Slowest relaxation of exchange of single quanta between equally spaced levels

N particles react by
A + C ⇌ 2B, k = 4 forward, 2 back
A + D ⇌ B + C, k = 2 forward, 6 back
A + E ⇌ B + D, k = 3 forward, 1 back
B + D ⇌ 2C, k = 2 forward, 12 back
B + E ⇌ C + D, k = 6 forward, 4 back
C + E ⇌ 2D, k = 18 forward, 2 back
at rates k·nn′/N, or k·n(n − 1)/N for like reactants. Bound the master equation's least nonzero decay rate Δ, over all compositions, as N → ∞.

All bounds are rounded outwards (lower ones down, upper ones up). The percentage width comes from the printed bounds.

Write dp/dt = −Hp/N. Detailed balance holds at A:B:C:D:E = 2:2:1:3:1, so H is similar to a sum of positive terms hᵢⱼ, one for each pair of particles. It conserves n(B) + 2n(C) + 3n(D) + 4n(E). Two particles: H = [[4,−4], [−4,4]] on AC,BB; H = [[2,−6], [−2,6]] on AD,BC; H = [[3,−1,0], [−3,3,−24], [0,−2,24]] on AE,BD,CC; H = [[6,−4], [−6,4]] on BE,CD; H = [[18,−4], [−18,4]] on CE,DD; and H = 0 on any other pair. So a pair term has norm at most 26.091.

Upper bounds. The fractions obey a′ = −4ac − 2ad − 3ae + 2b² + 6bc + bd, b′ = 8ac + 2ad + 3ae − 4b² − 6bc − 3bd − 6be + 12c² + 4cd, c′ = −4ac + 2ad + 2b² − 6bc + 4bd + 6be − 24c² − 4cd − 18ce + 2d², d′ = −2ad + 3ae + 6bc − 3bd + 6be + 12c² − 4cd + 36ce − 4d², e′ = −3ae + bd − 6be + 4cd − 18ce + 2d². Near an equilibrium, linear observables are eigenfunctions up to an error of order 1/√N, so each nonzero eigenvalue x of the linearized dynamics is at least Δ. Among the species present, its matrix is minus the Jacobian. For absent species it is instead minus the rate matrix of one such particle in that background, which counts as lost when a reaction leaves two of them. A search for equilibria with low x gave these examples. By composition A:B:C:D:E,
1:0:0:0:0 has [[0,0,0,0,0], [0,0,0,0,0], [0,0,4,0,0], [0,0,0,2,0], [0,0,0,0,3]], x²(x − 2)(x − 3)(x − 4) = 0, so Δ ≤ 2.
0:0:0:0:1 has [[3,0,0,0,0], [0,6,0,0,0], [0,0,18,0,0], [0,0,0,0,0], [0,0,0,0,0]], x²(x − 3)(x − 6)(x − 18) = 0, so Δ ≤ 3.
512:128:16:12:1 has [[91,−620,1280,896,1536], [−155,1162,−3760,−704,−768], [40,−470,3650,−1520,−480], [21,−66,−1140,1568,−2880], [3,−6,−30,−240,2592]]/669, so Δ ≤ 2.131.
2:2:1:3:1 has [[13,−17,−4,2,6], [−17,37,−40,−2,6], [−2,−20,98,−20,6], [3,−3,−60,38,−54], [3,3,6,−18,36]]/9, x²(81x³ − 1998x² + 14348x − 30400) = 0, so Δ ≤ 3.912.
1:2:2:12:8 has [[56,−32,−8,0,3], [−64,112,−92,−4,9], [−16,−92,304,−50,24], [0,−24,−300,112,−87], [24,36,96,−58,51]]/25, x²(15625x³ − 396875x² + 2662750x − 4925592) = 0, so Δ ≤ 3.131.

Lower bounds. H² sums products of pair terms that coincide (≥ 0), share one particle (T) or are disjoint (R ≥ 0). If T + tR ≥ κH for n particles and some fixed t, averaging over the n-subsets of N particles gives T + tR(n − 3)/(N − 3) ≥ κH(N − 2)/(n − 2). For large N the left side is at most H², so Δ ≥ κ/(n − 2). For n = 3, κ is the least generalized eigenvalue away from the zero mode. On the classes of connected states on which H acts:
AAC,ABB: H = [[8,−4], [−8,4]], T = [[32,−16], [−32,16]], κ = 4
AAD,ABC,BBB: H = [[4,−6,0], [−4,10,−12], [0,−4,12]], T = [[8,−36,72], [−24,92,−168], [16,−56,96]], κ² − 10κ − 8 = 0, κ = 5 − √33
AAE,ABD,ACC,BBC: H = [[6,−1,0,0], [−6,5,−24,−12], [0,−2,32,−4], [0,−2,−8,16]], T = [[18,−5,0,12], [−30,27,−144,−60], [0,−12,416,−136], [12,−10,−272,184]], 5κ³ − 123κ² + 728κ − 1132 = 0, κ = 2.513
ABE,ACD,BBD,BCC: H = [[9,−4,−2,0], [−6,10,−4,−12], [−3,−4,10,−24], [0,−2,−4,36]], T = [[39,−28,−10,72], [−42,76,12,−360], [−15,12,66,−408], [18,−60,−68,696]], 15κ³ − 419κ² + 2628κ − 4628 = 0, κ = 3.244
ACE,ADD,BBE,BCD,CCC: H = [[25,−4,−4,−1,0], [−18,8,0,−6,0], [−4,0,16,−4,0], [−3,−4,−12,13,−72], [0,0,0,−2,72]], T = [[276,−40,−120,8,0], [−180,40,144,−60,432], [−120,32,168,−72,288], [24,−40,−216,240,−4176], [0,8,24,−116,3456]], 10κ⁴ − 720κ³ + 12763κ² − 66874κ + 41064 = 0, κ = 0.7052
ADE,BCE,BDD,CCD: H = [[5,−6,−2,0], [−2,30,−4,−8], [−3,−18,10,−24], [0,−6,−4,32]], T = [[15,−126,6,72], [−42,528,−36,−320], [9,−162,66,−216], [18,−240,−36,464]], 29κ³ − 893κ² + 6312κ − 5796 = 0, κ = 1.076
AEE,BDE,CCE,CDD: H = [[6,−1,0,0], [−6,9,−24,−8], [0,−2,60,−4], [0,−6,−36,12]], T = [[18,−9,0,8], [−54,63,−720,8], [0,−60,2376,−184], [36,6,−1656,168]], κ³ − 47κ² + 291κ − 294 = 0, κ = 1.260
BEE,CDE,DDD: H = [[12,−4,0], [−12,22,−12], [0,−18,12]], T = [[72,−96,48], [−288,312,−144], [216,−216,96]], κ² − 14κ − 24 = 0, κ = 7 − √73
CEE,DDE: H = [[36,−4], [−36,4]], T = [[648,−72], [−648,72]], κ = 18
That proves nothing.
For n = 4, t = 1, κ is the least generalized eigenvalue away from the zero mode. On the worst classes of connected states on which H acts:
AAAD,AABC,ABBB: H = [[6,−6,0], [−6,14,−12], [0,−8,12]], T + R = [[24,−72,72], [−72,216,−216], [48,−144,144]], κ(κ − 16) = 0, κ = 0
AEEE,BDEE,CCEE,CDDE,DDDD: H = [[9,−1,0,0,0], [−9,15,−24,−8,0], [0,−2,96,−4,0], [0,−12,−72,30,−24], [0,0,0,−18,24]], T + R = [[54,−18,0,8,0], [−162,198,−1440,−184,192], [0,−120,7344,−400,96], [108,−276,−7200,1152,−768], [0,216,1296,−576,480]], 3κ⁴ − 340κ³ + 8948κ² − 51168κ + 24576 = 0, κ = 0.5281
That proves nothing.

Lower bounds on Δ as n grows. Knabe's version uses only the n-particle gap ε and the pair term's norm, and the other columns are κ/(n − 2):
n | largest matrix | gap ε of H ≥ | Knabe (ε − 26.091)/(n − 2) | t = 0 | t = 1 | t = 100 | seconds
3 | 5 | 6.275 | none | fails (≈ −1.5) | fails (≈ −1.5) | fails (≈ −1.5) | 0.04
4 | 8 | 8 | none | none | none | none | 0.05
5 | 12 | 9.151 | none | 0.383 | 0.383 | 0.383 | 0.1
7 | 24 | 12 | none | 4/5 | 4/5 | 4/5 | 0.3
10 | 55 | 16.91 | none | 1.11 | 1.11 | 1.11 | 0.5
15 | 150 | 25.52 | none | 1.32 | 1.32 | 1.33 | 2

So 1.33 ≤ Δ ≤ 2, a width of 34% of the upper bound. A worst state (uncertified) at n = 15, t = 100 has mean composition 85:10:<1:5:<1%, against 100:0:0:0:0% for the best equilibrium above.